Order of two Bloch levels at Γ in a simple cubic lattice with space group Pm3̄n

A particle in the infinite continuum has H = −∇² + V, with

V = −0.6 C₁ + C₂
C₁ = cos 2x cos y − cos 2x cos z + cyclic
C₂ = cos 2x cos y cos z + cyclic

Lengths are in units of a/2π and energies of (2πħ/a)²/2m, for a cube of side a. Reciprocal vectors G = (h, j, l) have integer entries, and |G|² = h² + j² + l².

At Bloch vector k = (0, 0, 0), sector A is even under (x, y, z) → (−x, y, z), and odd under (x, y, −z) and (−y + π, −x + π, z + π). Sector B is even under (−y, z, x), and odd under (x + π, z + π, y + π). Bound their lowest levels, E_A and E_B, and Δ = E_B − E_A. “+ cyclic” adds the two images, under x → y → z → x, of all the terms before it in its sum.

Bounds are rounded outwards (lower ones down, upper ones up), and each term in a sum's upper bound is rounded up. Percentages, and bounds on Δ for this V, come from the printed numbers.

Term by term V ≥ −(0.6×6 + 1×3) = −6.6, and subdividing the cell proves V ≥ v = −1.51.

Sector A has symmetrized waves of kinetic energy 1, 2, 3, …, of which eight are needed.

function | kinetic energy t | mean square
f₁ = sin z | 1 | 1/2
f₂ = cos x sin z − cos y sin z | 2 | 1/2
f₃ = cos x cos y sin z | 3 | 1/8
f₄ = cos 2x cos y sin z − cos x cos 2y sin z | 6 | 1/4
f₅ = cos 2x sin 2z − cos 2y sin 2z | 8 | 1/2
f₆ = cos 2x cos y sin 2z + cos x cos 2y sin 2z | 9 | 1/4
f₇ = cos x sin 3z − cos y sin 3z | 10 | 1/2
f₈ = cos x cos y sin 3z | 11 | 1/8

C₁f₁ = −(1/2) f₂ + f₄ − (1/2) f₅ + (1/2) f₇
C₂f₁ = −(1/2) f₃ + (1/2) f₆ + (1/2) f₈
Vf₁ = 0.3 f₂ − 0.5 f₃ − 0.6 f₄ + 0.3 f₅ + 0.5 f₆ − 0.3 f₇ + 0.5 f₈

So f₁ has energy θ = 1, and squared couplings (after normalization) w₂ = 0.3² = 0.09, w₃ = 0.5²/4 = 0.0625, w₄ = 0.6²/2 = 0.18, w₅ = 0.3² = 0.09, w₆ = 0.5²/2 = 0.125, w₇ = 0.3² = 0.09 and w₈ = 0.5²/4 = 0.0625. W = V − v is nonnegative with mean 1.51 in f₁, so Cauchy–Schwarz gives W ≥ |Wf₁⟩⟨Wf₁|/⟨f₁, Wf₁⟩ (Aronszajn). This rank-one term lifts the lowest level of −∇² + v from −0.51 to at least E, for any E between that and the next level, 0.49, at which Σ w/(t + v − E) ≤ 1.51²/(E + 0.51) − 1.51. At E = 0.38 the left side is 0.09/0.11 + 0.0625/1.11 + 0.18/4.11 + 0.09/6.11 + 0.125/7.11 + 0.09/8.11 + 0.0625/9.11 ≤ 0.819 + 0.057 + 0.044 + 0.015 + 0.018 + 0.012 + 0.007 = 0.972 and the right is at least 1.051, so E_A ≥ 0.38. V averages 0.25 in f₂, so f₁ + u f₂ has energy (1 + 0.6 u + 2.25 u²)/(1 + u²), and u = −0.23 gives E_A ≤ 0.94.

Sector B starts at t = 1, 3, 5, …, of which six are needed.

function | t | mean square
g₁ = cos x + cos y + cos z | 1 | 3/2
g₂ = cos x cos y cos z | 3 | 1/8
g₃ = cos 2x cos y + cos 2x cos z + cyclic | 5 | 3/2
g₄ = cos 2x cos 2y cos z + cyclic | 9 | 3/8
g₅ = cos 3x cos y − cos 3x cos z + cyclic | 10 | 3/2
g₆ = cos 3x cos y cos z + cyclic | 11 | 3/8

C₁g₁ = (1/2) g₅
C₂g₁ = (3/2) g₂ + (1/2) g₃ + g₄ + (1/2) g₆
Vg₁ = 1.5 g₂ + 0.5 g₃ + g₄ − 0.3 g₅ + 0.5 g₆

Here θ = 1, and w₂ = 1.5²/12 = 0.1875, w₃ = 0.5² = 0.25, w₄ = 1²/4 = 0.25, w₅ = 0.3² = 0.09 and w₆ = 0.5²/4 = 0.0625. Now W has mean 1.51, and E = 0.69 lies between −0.51 and 1.49. The sum is 0.1875/0.8 + 0.25/2.8 + 0.25/6.8 + 0.09/7.8 + 0.0625/8.8 ≤ 0.235 + 0.090 + 0.037 + 0.012 + 0.008 = 0.382, against 1.51²/1.2 − 1.51 ≥ 0.39, so E_B ≥ 0.69. V averages 0 in g₂, so g₁ + u g₂ has energy (1 + 0.25 u + 0.25 u²)/(1 + (1/12) u²), and u = −0.72 gives E_B ≤ 0.92.

So far −0.25 ≤ Δ ≤ 0.54, which leaves the order open. Now let P project on a sector's n functions of least kinetic energy, listed above or not. Ritz's upper bound ignores the rest. Schur's lower bound keeps the couplings to them, but lowers V to −1.51 among them. Aronszajn's lowers W = V + 1.51 ≥ 0 to WP(PWP)⁻¹PW, and also bounds the second level, which Temple's inequality needs.

sector | n | Ritz (upper) | Schur | Aronszajn | Temple | (upper − best lower)/splitting | time
A | 1 | 1.00 | 0.32 | 0.38 | no bound | 2709% | 4 ms
A | 3 | 0.925 | 0.828 | 0.835 | 0.348 | 393% | 4 ms
A | 7 | 0.881 | 0.846 | 0.848 | 0.631 | 144% | 5 ms
A | 16 | 0.85460 | 0.85399 | 0.85401 | 0.84542 | 2.6% | 5 ms
A | 37 | 0.854081 | 0.854063 | 0.854063 | 0.853646 | 0.079% | 9 ms
A | 83 | 0.85406472 | 0.85406467 | 0.85406467 | 0.85406281 | 0.00022% | 20 ms
B | 1 | 1.00 | 0.63 | 0.69 | −0.12 | 1354% | 4 ms
B | 3 | 0.875 | 0.820 | 0.822 | 0.675 | 232% | 4 ms
B | 7 | 0.8326 | 0.8309 | 0.8310 | 0.8229 | 7.0% | 4 ms
B | 16 | 0.831232 | 0.831171 | 0.831172 | 0.830512 | 0.26% | 5 ms
B | 37 | 0.83117614 | 0.83117609 | 0.83117609 | 0.83117534 | 0.00022% | 8 ms

Hence −0.02288863 ≤ Δ ≤ −0.02288853, and B is lower. Among all the levels at this k (uncertified), E_A is shared by bands 5 to 7 and E_B is band 4.

First-order perturbation theory gives Δ = 0, missing the splitting. Second order gives 1 − 0.09/1 − 0.0625/2 − 0.18/5 − 0.09/7 − 0.125/8 − 0.09/9 − 0.0625/10 ≈ 0.79802 for A, which is provably too low, by about 245% of |Δ|. For B it gives 1 − 0.1875/2 − 0.25/4 − 0.25/8 − 0.09/9 − 0.0625/10 ≈ 0.79625, which is provably too low, by about 153% of |Δ|.

By Hellmann–Feynman, ⟨C⟩ is a level's slope in that term's amplitude. Every term has mean 0 in f₁ and g₁. The means in the converged states are uncertified, and the last column is proved.

term | mean in state A | in state B | Δ without the term
C₁ | 0.35 | 0.05 | [−0.0996, −0.0995]
C₂ | −0.05 | −0.28 | [0.161, 0.162]

Removing C₂ reverses the order.